He⁺ in a spherical cavity with a harmonic potential: hypervirial bounds

In atomic units, H = −½∇² − 2/r + ½r² acts in the 3D continuum region r < 1, with ψ = 0 at r = 1. Use moments of the density to locate E, the second level with ℓ = 0, and its force on the wall at r = R = 1, meaning −∂E/∂R at fixed potential. Levels are counted within that sector.

Bounds, including intermediate ones, are rounded outwards (lower ones down, upper ones up). Gaps come from the printed numbers.

With r = x and e = 2E, u = r × (radial function) obeys −u″ + Qu = eu, where Q = −4/x + x². Let ∫u² dx = 1 and w = u′(1)². For g(0) = 0, the commutator with g∂ + ∂g gives ⟨Dg⟩ = g(1)w, where Dg = ½g‴ + 2(e − Q)g′ − Q′g. So
  g = x: w = 2e + 4⟨1/x⟩ − 4⟨x²⟩
  g = x²: w = 4e⟨x⟩ + 12 − 6⟨x³⟩
  g = x³: w = 6e⟨x²⟩ + 3 + 20⟨x⟩ − 8⟨x⁴⟩
  g = x⁴: w = 8e⟨x³⟩ + 12⟨x⟩ + 28⟨x²⟩ − 10⟨x⁵⟩
  g = x⁵: w = 10e⟨x⁴⟩ + 30⟨x²⟩ + 36⟨x³⟩ − 12⟨x⁶⟩
  g = x⁶: w = 12e⟨x⁵⟩ + 60⟨x³⟩ + 44⟨x⁴⟩ − 14⟨x⁷⟩
  g = x⁷: w = 14e⟨x⁶⟩ + 105⟨x⁴⟩ + 52⟨x⁵⟩ − 16⟨x⁸⟩
  g = x⁸: w = 16e⟨x⁷⟩ + 168⟨x⁵⟩ + 60⟨x⁶⟩ − 18⟨x⁹⟩
If Dg > 0 inside and g(1) ≤ 0, the two sides have opposite signs, so no level has that e. Dg is linear in e, so checking two energies excludes all between. The windows below are placed knowing the levels, from local-energy bounds.

g = −3x² + 15x³ − 26x⁴ + 19x⁵ − 5x⁶ has g(1) = 0 and
  x·Dg = e(−12x² + 90x³ − 208x⁴ + 190x⁵ − 60x⁶) + 9x − 12x² − 158x³ + 402x⁴ − 340x⁵ + 260x⁶ − 228x⁷ + 70x⁸.
At e = 6 that is 9x − 84x² + 382x³ − 846x⁴ + 800x⁵ − 100x⁶ − 228x⁷ + 70x⁸, which stays above 0.52x on 0 < x < 1, coming closest near x = 0.55.
At e = 12 that is 9x − 156x² + 922x³ − 2094x⁴ + 1940x⁵ − 460x⁶ − 228x⁷ + 70x⁸, which stays above 0.2x on 0 < x < 1, coming closest near x = 0.14.
This excludes 6 ≤ e ≤ 12.

g = x − 12x² − 9x³ + 264x⁴ − 748x⁵ + 907x⁶ − 517x⁷ + 114x⁸ has g(1) = 0 and
  x·Dg = e(2x − 48x² − 54x³ + 2112x⁴ − 7480x⁵ + 10884x⁶ − 7238x⁷ + 1824x⁸) + 4 − 171x + 2988x² − 15052x³ + 27564x⁴ − 14305x⁵ − 10372x⁶ + 15816x⁷ − 12698x⁸ + 8272x⁹ − 2052x¹⁰.
At e = 13 that is 4 − 145x + 2364x² − 15754x³ + 55020x⁴ − 111545x⁵ + 131120x⁶ − 78278x⁷ + 11014x⁸ + 8272x⁹ − 2052x¹⁰, which stays above 0.077 on 0 < x < 1, coming closest near x = 0.44.
At e = 21 that is 4 − 129x + 1980x² − 16186x³ + 71916x⁴ − 171385x⁵ + 218192x⁶ − 136182x⁷ + 25606x⁸ + 8272x⁹ − 2052x¹⁰, which stays above 0.21 on 0 < x < 1, coming closest near x = 0.16.
This excludes 13 ≤ e ≤ 21.

Local-energy bounds show that the second level is the only one between e = 21 and 51, with the next Δ ≈ 47.9 higher. For each degree of g, linear programs extend chains of excluded windows inwards from those two values until the steps become small, each aimed part of the way to the known level and checked exactly. On what is left, any g with g(1) = 1 puts w between the extremes of Dg.
degree | new windows | e ≥ | e ≤ | gap/Δ | w ≥ | w ≤ | seconds
4 | 0 | 21 | 51 | 0.63 | – | – | 0.06
6 | 0 | 21 | 51 | 0.63 | – | – | 0.08
8 | 2 | 24 | 51 | 0.56 | – | – | 0.1
10 | 10 | 26.0 | 34.3 | 0.17 | 63 | 83 | 0.4
12 | 15 | 26.6 | 28.7 | 0.044 | 65.1 | 69.6 | 0.7
14 | 15 | 26.74 | 27.66 | 0.019 | 65.2 | 67.4 | 0.8
16 | 10 | 26.81 | 27.43 | 0.013 | 65.4 | 66.9 | 0.8
The best of these give 13.40 ≤ E ≤ 13.72, and the force w/(2R³) = w/2 lies between 32.70 and 33.45.

The eigenfunction has e ≈ 26.95, ⟨1/x⟩ ≈ 3.288, ⟨x⟩ ≈ 0.5116 and ⟨x²⟩ ≈ 0.3335 (uncertified), so the first relation reads w ≈ 53.90 + 13.15 − 1.33 ≈ 65.7.